Interstitial ordering on the stacked triangular lattice, with a hard core, V₃, V₃′ and V₄

The infinite stacked triangular lattice consists of the integer points (x, y, z), with metric R² = x² + xy + y² + 2z². Each site has an occupation n = 0 or 1, and H = Σ V nᵢnⱼ, counting each pair once, with couplings labelled by symmetry class. No two particles may form a pair of class 1 or 2. The particles model guest atoms in the galleries of a layered host, ignoring any lower symmetry of the host.

class | R² | example | pairs per site
1 | 1 | (0,0,0) to (1,0,0) | 3
2 | 2 | (0,0,0) to (0,0,1) | 1
3 | 3 | (0,0,0) to (1,0,1), Δz = ±1 | 6
3′ | 3 | (0,0,0) to (1,1,0), Δz = 0 | 3
4 | 4 | (0,0,0) to (2,0,0) | 3

Bound the least energy per site E₀ at each filling θ from 0 to close packing, for (V₃, V₃′, V₄) = (3, 2, 1), (10, 11, 9), (4, 1, 3), (10, −2, −5), (10, 11, −3) and (6, 5, 1).

With spatial averages θ = ⟨n⟩ and P = ⟨nᵢnⱼ⟩, the energy per site is E = 6V₃P₃ + 3V₃′P₃′ + 3V₄P₄. An inequality that holds in every state of a small cluster can be averaged over all the cluster's symmetry images. That makes it a linear constraint on these moments in any configuration, periodic or not. Below, a, b, c, … are the values on a cluster's sites, in order, and brackets give the classes of their pairs. Coexisting domains of two structures attain the chord between their points (θ, E). Kanamori's method proves a chord to be E₀ by writing E minus the chord as a sum of nonnegative terms.

For (3, 2, 1), E = 18P₃ + 6P₃′ + 3P₄. A search of periodic cells suggests these structures, with moments (θ, P₃, P₃′, P₄):
I: the empty lattice; (0, 0, 0, 0); E = 0
II: particles only where 3x + y + 4z ≡ 0 mod 8 (8-site cell); (1/8, 0, 0, 0); E = 0
III: particles only where x − y + 3z ≡ 0 mod 6 (6-site cell); (1/6, 0, 1/18, 0); E = 1/3
IV: particles only where x − 2y − z ≡ 0 mod 5 (5-site cell); (1/5, 1/30, 1/15, 0); E = 1
V: particles only at (0,0,0), with periods (1,0,1), (1,0,−1), (0,2,0) (4-site cell); (1/4, 1/12, 0, 1/4); E = 9/4
VI: particles only where x − y − z ≡ 0 mod 3 (3-site cell); (1/3, 1/6, 1/3, 0); E = 5

Chord I–II is exact, as E = 18P₃ + 6P₃′ + 3P₄ ≥ 0.
On the 8-site cluster a (0,−1,0), b (1,−1,0), c (−1,0,0), d (0,0,0), e (1,0,0), f (−1,1,0), g (0,1,0), k (0,0,1) [ab, ac, ad, bd, be, cd, cf, de, df, dg, dk, eg, fg excluded; ak, bk, ck, ek, fk, gk in class 3; ae, af, bc, bg, cg, ef in 3′; ag, bf, ce in 4], the integer N = a+b+c+d+e+f+g+k has ⟨N⟩ = 8θ and ⟨N²⟩ = 8θ + 12P₃ + 12P₃′ + 6P₄, so (N−1)(N−2) ≥ 0 gives L₁ = 1 − 8θ + 6P₃ + 6P₃′ + 3P₄ ≥ 0.
Chord II–III is exact, as E − (8θ − 1) = L₁ + 12P₃ ≥ 0.
On the 6-site cluster a (0,0,0), b (1,0,0), c (0,1,0), d (0,0,1), e (1,0,1), f (0,1,1) [ab, ac, ad, bc, be, cf, de, df, ef excluded; ae, af, bd, bf, cd, ce in 3], N = a+b+c+d+e+f has ⟨N⟩ = 6θ and ⟨N²⟩ = 6θ + 12P₃, so (N−1)(N−2) ≥ 0 gives L₂ = 1 − 6θ + 6P₃ ≥ 0.
Chord III–IV is exact, as E − (20θ − 3) = L₁ + 2L₂ ≥ 0.
On the centred hexagon a (1,0,0), b (2,0,0), c (0,1,0), d (1,1,0), e (2,1,0), f (0,2,0), g (1,2,0) [ab, ac, ad, bd, be, cd, cf, de, df, dg, eg, fg excluded; ae, af, bc, bg, cg, ef in 3′; ag, bf, ce in 4], N = a+b+c+d+e+f+g has ⟨N⟩ = 7θ and ⟨N²⟩ = 7θ + 12P₃′ + 6P₄, so (N−1)(N−2) ≥ 0 gives L₃ = 1 − 7θ + 6P₃′ + 3P₄ ≥ 0.
Chord IV–V is exact, as E − (25θ − 4) = 3L₂ + L₃ ≥ 0.
On a (0,0,0), b (1,0,0), c (2,0,0), d (0,1,0), e (1,1,0) [ab, ad, bc, bd, be, ce, de excluded; ae, cd in 3′; ac in 4], N = a+b+c+d+e has ⟨N⟩ = 5θ and ⟨N²⟩ = 5θ + 4P₃′ + 2P₄, so (N−1)(N−2) ≥ 0 gives L₄ = 1 − 5θ + 2P₃′ + P₄ ≥ 0.
Chord V–VI is exact, as E − (33θ − 6) = 3L₂ + 3L₄ ≥ 0.
On (0,0,0), (0,1,0), (1,0,1) [ab excluded; ac, bc in 3], (a+b−c)(a+b−c−1) ≥ 0 gives L₅ = θ − 2P₃ ≥ 0.
Also 1/3 − θ = (1/3)L₂ + L₅, so VI is close-packed.

So at chemical potential μ the ground state has θ = 1/8 for 0 < μ < 8, θ = 1/6 for 8 < μ < 20, θ = 1/5 for 20 < μ < 25 and θ = 1/4 for 25 < μ < 33. A linear program at fixed θ also bounds E₀, starting from the range that the one-site moment leaves each term alone (Fréchet's inequalities). The table gives its bound at the θ of II, III, IV, V and VI as larger clusters are admitted, and the worst gap there, relative to |E| = 5 of VI.

θ | 1/8 | 1/6 | 1/5 | 1/4 | 1/3 | gap
each term alone (Fréchet) | 0 | 0 | 0 | 0 | 0 | 100%
plus L on ≤ 3 sites | 0 | 0 | 0 | 0 | 0 | 100%
plus L on ≤ 5 sites | 0 | 0 | 0 | 3/4 | 2 | 60%
plus L on ≤ 6 sites | 0 | 0 | 3/5 | 9/4 | 5 | 8.0%
plus L on ≤ 7 sites | 0 | 1/6 | 1 | 9/4 | 5 | 3.3%
plus L on ≤ 8 sites | 0 | 1/3 | 1 | 9/4 | 5 | 0

For (10, 11, 9), E = 60P₃ + 33P₃′ + 27P₄. The candidates are:
I: θ = 0, E = 0
II: θ = 1/8, E = 0
III: θ = 1/6, E = 11/6
IV: θ = 1/5, E = 21/5
VII: particles only where 2x + y + 2z ≡ 0 mod 4 (4-site cell); (1/4, 1/12, 1/12, 1/12); E = 10
VI: θ = 1/3, E = 21

Chord I–II is exact, as E = 60P₃ + 33P₃′ + 27P₄ ≥ 0.
Chord II–III is exact, as E − (44θ − 11/2) = (11/2)L₁ + 27P₃ + (21/2)P₄ ≥ 0.
Chord III–IV is exact, as E − (71θ − 10) = (11/2)L₁ + (9/2)L₂ + (21/2)P₄ ≥ 0.
On a (0,0,0), b (1,0,0), c (2,0,0), d (0,1,0), e (1,1,0), f (0,2,0) [ab, ad, bc, bd, be, ce, de, df, ef excluded; ae, bf, cd in 3′; ac, af, cf in 4], N = a+b+c+d+e+f has ⟨N⟩ = 6θ and ⟨N²⟩ = 6θ + 6P₃′ + 6P₄, so (N−1)(N−2) ≥ 0 gives L₆ = 1 − 6θ + 3P₃′ + 3P₄ ≥ 0.
Chord IV–VII is exact, as E − (116θ − 19) = 10L₂ + 2L₃ + 7L₆ ≥ 0.
Chord VII–VI is exact, as E − (132θ − 23) = 10L₂ + 6L₄ + 7L₆ ≥ 0.
So θ = 1/8 for 0 < μ < 44, θ = 1/6 for 44 < μ < 71, θ = 1/5 for 71 < μ < 116 and θ = 1/4 for 116 < μ < 132. At θ = 1/3 the linear program's bound, with Fréchet's inequalities always kept, drops from 21 to 11 without L₂ and 59/3 without L₄. No other single L matters there.

For (4, 1, 3), E = 24P₃ + 3P₃′ + 9P₄. The candidates are:
I: θ = 0, E = 0
II: θ = 1/8, E = 0
III: θ = 1/6, E = 1/6
IV: θ = 1/5, E = 1
VI: θ = 1/3, E = 5

Chord I–II is exact, as E = 24P₃ + 3P₃′ + 9P₄ ≥ 0.
Chord II–III is exact, as E − (4θ − 1/2) = (1/2)L₁ + 21P₃ + (15/2)P₄ ≥ 0.
Chord III–IV is exact, as E − (25θ − 4) = (1/2)L₁ + (7/2)L₂ + (15/2)P₄ ≥ 0.
Chord IV–VI is exact, as E − (30θ − 5) = 4L₂ + L₆ + 6P₄ ≥ 0.
So θ = 1/8 for 0 < μ < 4, θ = 1/6 for 4 < μ < 25 and θ = 1/5 for 25 < μ < 30. At θ = 1/3 the linear program's bound drops from 5 to 1 without L₂. No other single L matters there.

For (10, −2, −5), E = 60P₃ − 6P₃′ − 15P₄. The candidates are:
I: θ = 0, E = 0
VIII: particles only at (0,0,0), with periods (2,0,0), (0,2,0), (0,0,2) (8-site cell); (1/8, 0, 0, 1/8); E = −15/8
IX: particles only where 2x − 2y + 3z ≡ 0 mod 6 (6-site cell); (1/6, 0, 1/6, 0); E = −1
V: θ = 1/4, E = 5/4
VI: θ = 1/3, E = 8

On (0,0,0), (2,0,0), (0,1,0) [ac excluded; bc in 3′; ab in 4], (a−b+c)(a−b+c−1) ≥ 0 gives L₇ = θ − P₃′ − P₄ ≥ 0.
Chord I–VIII is exact, as E + 15θ = 15L₇ + 60P₃ + 9P₃′ ≥ 0.
On a (0,0,0), b (1,0,0), c (2,0,0), d (0,1,0), e (1,1,0), f (0,0,1), g (1,0,1), k (0,1,1), l (1,1,1), add these lines, whose means follow the arrows:
  a − (b + d + e + f + g + k + l) → −6θ
  2cl + ag + ak + bf + bk + bl + df + dg + dl + eg + ek → 12P₃
  fl − ae → 0, in class 3′
  −2ac → −2P₄
  ef − al → 0, in a further class 5, with R² = 5
Over 42 allowed states the least sum is −1, so L₈ = 1 − 6θ + 12P₃ − 2P₄ ≥ 0.
Chord VIII–IX is exact, as E − (21θ − 9/2) = 6L₇ + (9/2)L₈ + 6P₃ ≥ 0.
Chord IX–V is exact, as E − (27θ − 11/2) = L₂ + 6L₇ + (9/2)L₈ ≥ 0.
Chord V–VI is exact, as E − (81θ − 19) = 10L₂ + 9L₄ + 24L₇ ≥ 0.
So θ = 1/8 for −15 < μ < 21, θ = 1/6 for 21 < μ < 27 and θ = 1/4 for 27 < μ < 81. At θ = 1/3 the linear program's bound drops from 8 to 3 without L₂, 6 without L₄ and 3 without L₇. No other single L matters there.

For (10, 11, −3), E = 60P₃ + 33P₃′ − 9P₄. The candidates are:
I: θ = 0, E = 0
VIII: θ = 1/8, E = −9/8
V: θ = 1/4, E = 11/4
VI: θ = 1/3, E = 21

Chord I–VIII is exact, as E + 9θ = 9L₇ + 60P₃ + 42P₃′ ≥ 0.
On a (2,−1,0), b (0,0,0), c (1,0,0), d (0,1,0), e (1,1,0), f (0,0,1), g (1,0,1), k (2,0,1), l (0,1,1), m (1,1,1), add:
  −(b + c + d + e + g + l + m) → −7θ
  ak + bg + bl + cf + cl + cm + df + dg + dm + eg + ek + el → 12P₃
  ae + be + fm → 3P₃′
  −fk → −P₄
  bm − af → 0, in class 5
Over 76 allowed states the least sum is −1, so L₉ = 1 − 7θ + 12P₃ + 3P₃′ − P₄ ≥ 0.
Chord VIII–V is exact, as E − (31θ − 5) = 4L₈ + L₉ + 30P₃′ ≥ 0.
Chord V–VI is exact, as E − (219θ − 52) = 10L₂ + 42L₄ + 51L₇ ≥ 0.
So θ = 1/8 for −9 < μ < 31 and θ = 1/4 for 31 < μ < 219. At θ = 1/3 the linear program's bound drops from 21 to 16 without L₂, 35/3 without L₄ and 25/2 without L₇. No other single L matters there.

For (6, 5, 1), E = 36P₃ + 15P₃′ + 3P₄. The candidates are:
I: θ = 0, E = 0
II: θ = 1/8, E = 0
III: θ = 1/6, E = 5/6
X: particles only where 3x + 2y + 5z ≡ 0, 4 mod 10 (10-site cell); (1/5, 1/30, 1/30, 1/15); E = 19/10
V: θ = 1/4, E = 15/4
VI: θ = 1/3, E = 11

Chord I–II is exact, as E = 36P₃ + 15P₃′ + 3P₄ ≥ 0.
On a (1,−1,0), b (0,0,0), c (1,0,0), d (2,0,0), e (0,1,0), f (1,1,0), g (0,0,1), k (1,0,1), l (2,0,1), m (0,1,1), o (1,1,1), add:
  a − (b + c + d + e + f + g + k + m + o) → −8θ
  2(fl + fm) + ag + bk + bm + cg + cm + co + dk + do + eg + ek + eo + fk → 16P₃
  2lm + ae + bf + de + go → 6P₃′
  bd − af → 0, in class 4
  bo + dm + fg − am − 2al → 0, in class 5
  dg − ao → 0, in a further class 6, with R² = 6
Over 91 allowed states the least sum is −1, so L₁₀ = 1 − 8θ + 16P₃ + 6P₃′ ≥ 0.
Chord II–III is exact, as E − (20θ − 5/2) = (2/5)L₁ + (21/10)L₁₀ + (9/5)P₄ ≥ 0.
On a (2,−1,0), b (0,0,0), c (1,0,0), d (0,1,0), e (1,1,0), f (0,0,1), g (1,0,1), k (0,1,1), l (1,1,1), add:
  −(b + c + d + e + g + k + l) → −7θ
  bg + bk + ck + cl + df + dg + dl + eg + ek → 9P₃
  ae + be + fl → 3P₃′
  bl − af → 0, in class 5
Over 49 allowed states the least sum is −1, so L₁₁ = 1 − 7θ + 9P₃ + 3P₃′ ≥ 0.
Chord III–X is exact, as E − (32θ − 9/2) = L₁ + (1/2)L₂ + 3L₁₁ ≥ 0.
Chord X–V is exact, as E − (37θ − 11/2) = (3/2)L₂ + L₃ + 3L₁₁ ≥ 0.
Chord V–VI is exact, as E − (87θ − 18) = 6L₂ + 12L₄ + 9L₇ ≥ 0.
So θ = 1/8 for 0 < μ < 20, θ = 1/6 for 20 < μ < 32, θ = 1/5 for 32 < μ < 37 and θ = 1/4 for 37 < μ < 87. At θ = 1/3 the linear program's bound drops from 11 to 8 without L₂, 25/3 without L₄ and 19/2 without L₇. No other single L matters there.

The searches whose results were kept took 0.4 s, with candidate clusters and inequalities already listed.